Quantum free energy of a uniaxial quartic trap at T = 1

With ħ and Boltzmann's constant 1, H = (p_x² + p_y² + p_z²)/2 + V on the whole of space, and V = 2x² + 2y² − z² + (1/2)(x² + y² + z²)². Bound F = −T ln Z, where Z = tr e^(−H/T).

Bounds are rounded outwards (lower ones down, upper ones up), and the gaps between them come from the printed numbers, unless stated otherwise.

Expanded, V = (1/2)x⁴ + x²y² + x²z² + (1/2)y⁴ + y²z² + (1/2)z⁴ + 2x² + 2y² − z².

Take a Gaussian state centred at 0 with covariances [2/9, 0, 0; 0, 2/9, 0; 0, 0, 5/9] in position and [3/2, 0, 0; 0, 3/2, 0; 0, 0, 1] in momentum. By Wick, ⟨x⁴⟩ = 4/27, ⟨x²y²⟩ = 4/81, ⟨x²z²⟩ = 10/81, ⟨y⁴⟩ = 4/27, ⟨y²z²⟩ = 10/81, ⟨z⁴⟩ = 25/27, ⟨x²⟩ = 2/9, ⟨y²⟩ = 2/9 and ⟨z²⟩ = 5/9, so ⟨H⟩ = 2 + 2/27 + 4/81 + 10/81 + 2/27 + 10/81 + 25/54 + 4/9 + 4/9 − 5/9 = 175/54. The covariances' product has eigenvalues (n + ½)² = 1/3, 1/3, 5/9, and those Bose occupations give the entropy S = Σ[(n + 1)ln(n + 1) − n ln n] ≈ 1.1745. Any state has ⟨H⟩ − TS ≥ F (Gibbs–Bogoliubov), so F ≤ 2.0663.

Oscillator states |n,m,l⟩ of frequencies 5/2, 5/2 and 3/2 have ⟨H⟩ = (3/25)n² + (4/25)nm + (4/15)nl + (3/25)m² + (4/15)ml + (1/3)l² + (143/60)n + (143/60)m + (41/60)l + 1531/600, whose lowest values are 2.552, 3.568, 5.055, 5.055, 5.252, 6.338, 6.338. By Peierls's inequality their Boltzmann factors sum to at most Z, so all those with n, m, l ≤ 9 together give F ≤ 2.0370.

From below, V = (7/2)x² + (7/2)y² + (1/2)z² − 9/8 + P with P = (1/2)(x² + y² + z² − 3/2)² ≥ 0. Dropping P lowers every level, and leaves a harmonic well with floor −9/8 and ω² = 1, 7, 7. The floor plus Σ T ln(2 sinh(ω/2T)), about −1.12500 + 0.04132 + 1.24928 + 1.24928, gives F ≥ 1.4148.

Another split, picked for its gap in a larger basis, is V = 6x² + 6y² + 3z² − 8 + P with P = (1/2)(x² + y² + z² − 4)². Now keep P, and let Π project on the harmonic well's states of few quanta. The levels of ΠHΠ bound F from above. Replacing P by the smaller PΠ(ΠPΠ)⁻¹ΠP (Bazley–Fox) bounds it from below, and changes only finitely many harmonic levels, so the rest sum exactly. Gaps are relative to the estimated mean energy above V's minimum, Δ ≈ 3.81.
quanta | states | F ≥ | F ≤ | gap/Δ | time
1 | 4 | 0.365 | 2.541 | 57% | <0.01 s
2 | 10 | 1.561 | 2.187 | 16% | 0.01 s
3 | 20 | 1.899 | 2.032 | 3.5% | 0.01 s
4 | 35 | 1.953 | 1.977 | 0.63% | 0.02 s
6 | 84 | 1.9599 | 1.9618 | 0.050% | 0.06 s
8 | 165 | 1.96023 | 1.96054 | 0.0081% | 0.2 s
11 | 364 | 1.960279 | 1.960294 | 0.00039% | 1 s
14 | 680 | 1.9602815 | 1.9602821 | 1.6×10⁻⁵% | 3 s
With 20 states the first levels lie in [2.46, 2.52], [3.49, 3.53], [4.71, 5.03], [5.00, 5.03], [5.00, 5.77], [5.84, 6.76], [5.84, 6.76]. With the first split, 84 states would leave an unrounded gap of 0.81% of Δ. That split's harmonic bound beats the first row's lower bound.

These are the bounds on F over a range of temperatures, with each simple method's parameters chosen anew.
T | harmonic: F ≥ | 680 states | Gaussian: F ≤ | Peierls: F ≤
2 | −0.916 | [−0.122, −0.121] | 0.070 | −0.003
1 | 1.414 | [1.960, 1.961] | 2.067 | 2.037
1/2 | 1.986 | [2.413, 2.414] | 2.471 | 2.468
1/4 | 2.106 | [2.479, 2.480] | 2.522 | 2.520